Choosing moments to bound the energy of a 15-site piece of the square lattice in the Hubbard model

The sites, with one orbital each, lie on a square grid:

     1   2
 3   4   5
 6   7   8   9  10
        11  12  13
        14  15

The 20 nearest-neighbour bonds are 1–2, 3–4–5, 6–7–8–9–10, 11–12–13, 14–15, 1–4, 2–5, 3–6, 4–7, 5–8, 8–11, 9–12, 10–13, 11–14 and 12–15. The Hamiltonian is H = −Σ tᵢⱼhᵢⱼ + U Σ nᵢ↑nᵢ↓, where hᵢⱼ = Σσ (c†ᵢσ cⱼσ + h.c.) hops along a bond. The hopping tᵢⱼ is 0.5 on 2–5, 6–7, 9–10 and 11–14, and 1 on the other bonds, with U = 4.

E₀ is the lowest energy of this finite lattice model with 13 electrons. Which of 10 families of constraints raise a lower bound on it most cheaply?

Bounds are rounded outwards (lower ones down, upper ones up). Unless stated otherwise, gaps and percentages come from the printed numbers.

The one-electron levels are ±2.75803, ±2.27002, ±1.28191, ±1.11803 (twice), ±0.31150 and 0 (three times), so 13 free electrons leave an open shell, with one in the three orbitals at 0, at a total of −17.72. With the interaction, the best determinant found gives E₀ ≤ −8.929, and a matrix-product state of bond dimension 200 gives E₀ ≤ −10.622. Their difference, 1.693, serves as the correlation energy.

A ground state chosen with total Sᶻ = ½ makes the matrix ⟨A†B⟩ positive semidefinite for A, B in any list of operators, and has ⟨A†(Σnᵢ − 13)⟩ = ⟨A†(Sᶻ − ½)⟩ = 0, so the least ⟨H⟩ under these conditions is a lower bound. The first list has 1, cᵢσ, nᵢ, nᵢ↑nᵢ↓, cᵢ↑cᵢ↓, the spins Sᵢ and their adjoints. Averaging over the eight permutations of the sites that preserve H leaves 332 unknown moments, and the bound is −17.716, which up to rounding is no better than dropping the interaction. No state has the optimal moments found. They make site 8 empty, single and double with probabilities p₀ = 0.033, p₁ = 0.967 and p₂ = 0.000, for which Cauchy–Schwarz limits √(⟨h₅₈⟩² + ⟨h₇₈⟩² + ⟨h₈₉⟩² + ⟨h₈,₁₁⟩²) to √(8p₁)(√p₀ + √p₂) = 0.51, yet they have √(0.915² + 0.915² + 0.915² + 0.915²) = 1.83.

At site 5 the equations of motion are
  [c₅↑, H] = −0.5c₂↑ − c₄↑ − c₈↑ + 4n₅↓c₅↑,
  [n₅↓c₅↑, H] = 4n₅↓c₅↑ − 0.5(n₅↓c₂↑ − S⁻₅c₂↓ + c†₂↓c₅↑c₅↓) − (n₅↓c₄↑ − S⁻₅c₄↓ + c†₄↓c₅↑c₅↓) − (n₅↓c₈↑ − S⁻₅c₈↓ + c†₈↓c₅↑c₅↓).
They suggest some of these 10 candidates, each taken together with adjoints, spin-rotated images and i ↔ j:
- Hubbard operators: nᵢ↓cᵢ↑ on the 15 sites
- bond hops: c†ᵢσ cⱼσ′ on the 20 bonds
- spin-dressed electrons: Sᶻᵢcⱼ↑ + S⁻ᵢcⱼ↓ on the 20 bonds
- charge-dressed electrons: nᵢcⱼ↑ on the 20 bonds
- pair-dressed holes: c†ⱼ↓cᵢ↑cᵢ↓ on the 20 bonds
- electron triples: cᵢ↑cᵢ↓cⱼ↑ on the 20 bonds
- exchange operators: Sᵢ·Sⱼ on the 20 bonds
- distant spin dressings: Sᶻᵢcₖ↑ + S⁻ᵢcₖ↓ on the 26 pairs i, k two bonds apart
- distant charge dressings: nᵢcₖ↑ on the 26 pairs i, k two bonds apart
- three-site density matrices: ρ ⪰ 0 on the 38 connected triples

Each round tries every candidate left. The table gives the share of the remaining gap that it closes, and in brackets the moments that it adds. Of those that close at least 2% and a third of the round's largest share, the best per added moment is kept. A row ends when its family is kept, and too large means over 3500 moments. Nothing tried in round 4 reaches 2%, so we stop there. Figures for sets whose bounds aren't printed use unrounded values.

candidate | round 1 | round 2 | round 3 | round 4
Hubbard operators | 71% (142)
bond hops | 43% (820) | 0% (800) | 2% (717) | 1% (636)
spin-dressed electrons | 0% (541) | 49% (711)
charge-dressed electrons | 25% (512) | 15% (682) | 8% (1125) | too large
pair-dressed holes | 34% (488) | 4% (668) | 3% (1127) | too large
electron triples | 0% (378) | 0% (358) | <0.1% (336) | <0.1% (336)
exchange operators | 0% (190) | 0% (190) | 0% (190) | <0.1% (154)
distant spin dressings | 0% (775) | 45% (966) | 37% (1651)
distant charge dressings | 0% (731) | 10% (901) | 5% (1555) | too large
three-site density matrices | 53% (1611) | 36% (1539) | 18% (1304) | too large

round | added | moments | largest block | seconds for the kept set | E₀ ≥ | gap/correlation energy
1 | Hubbard operators | 474 | 14 | 0.1 | −12.709 | 123%
2 | spin-dressed electrons | 1185 | 20 | 1.2 | −11.681 | 63%
3 | distant spin dressings | 2836 | 34 | 16 | −11.293 | 40%

The spin-dressed electrons work together with the Hubbard operators: they raise the bound by under 0.001 in round 1, but by 1.028 in round 2. Once the Hubbard operators are in, the gain from three-site density matrices falls from 3.737 to 0.747. Leaving one family out of the final set multiplies its gap by 11 (Hubbard operators), 1.70 (spin-dressed electrons) and 1.58 (distant spin dressings).

Here are some uncertified moments of the optima found, beside the symmetry-averaged trial state's. Spin correlations are left out where the energy needn't fix them yet.

moment | round 1 | round 2 | round 3 | trial state
⟨n₁⟩ | 0.865 | 0.886 | 0.888 | 0.909
⟨n₂⟩ | 0.866 | 0.893 | 0.902 | 0.914
⟨n₄⟩ | 0.834 | 0.818 | 0.804 | 0.793
⟨n₅⟩ | 0.888 | 0.854 | 0.851 | 0.824
⟨n₈⟩ | 0.858 | 0.834 | 0.827 | 0.825
⟨n₁↑n₁↓⟩ | 0.049 | 0.061 | 0.065 | 0.076
⟨n₂↑n₂↓⟩ | 0.035 | 0.047 | 0.048 | 0.057
⟨n₄↑n₄↓⟩ | 0.054 | 0.071 | 0.074 | 0.082
⟨n₅↑n₅↓⟩ | 0.032 | 0.044 | 0.046 | 0.053
⟨n₈↑n₈↓⟩ | 0.080 | 0.084 | 0.085 | 0.095
⟨h₁₂⟩ | 1.225 | 1.169 | 1.180 | 1.265
⟨h₁₄⟩ | 0.798 | 0.793 | 0.776 | 0.684
⟨h₂₅⟩ | 0.485 | 0.443 | 0.354 | 0.245
⟨h₄₅⟩ | 0.750 | 0.763 | 0.763 | 0.808
⟨h₅₈⟩ | 0.817 | 0.809 | 0.796 | 0.778
⟨S₁·S₂⟩ | – | −0.414 | −0.424 | −0.476
⟨S₁·S₄⟩ | – | −0.170 | −0.120 | −0.094
⟨S₂·S₅⟩ | – | −0.164 | −0.101 | −0.039
⟨S₄·S₅⟩ | – | −0.171 | −0.154 | −0.143
⟨S₅·S₈⟩ | – | −0.164 | −0.121 | −0.117

With the multipliers checked in interval arithmetic, the families kept give −11.293 ≤ E₀ ≤ −10.622. For other values of U, here is the bracket with the first list and Hubbard operators, and the share of it that one more family closes. Families that would need 1800 moments or more in the original model are left out.

U | −8 | −2 | 1 | 2 | 8 | 16
E₀ ≤ | −54.726 | −24.706 | −15.219 | −13.268 | −8.075 | −6.392
E₀ ≥ | −57.212 | −25.764 | −15.754 | −14.429 | −10.949 | −9.604
bond hops | <0.1% | 0% | 0% | 0% | 0% | 0%
spin-dressed electrons | 9% | 13% | 46% | 48% | 51% | 53%
charge-dressed electrons | 30% | 19% | 14% | 13% | 18% | 25%
pair-dressed holes | 17% | 11% | 7% | 4% | 3% | 1%
electron triples | 0% | 0% | 0% | 0% | 0% | 0%
exchange operators | 0% | 0% | 0% | 0% | 0% | 0%
distant spin dressings | 11% | 24% | 57% | 51% | 39% | 32%
distant charge dressings | 20% | 23% | 22% | 15% | 7% | 6%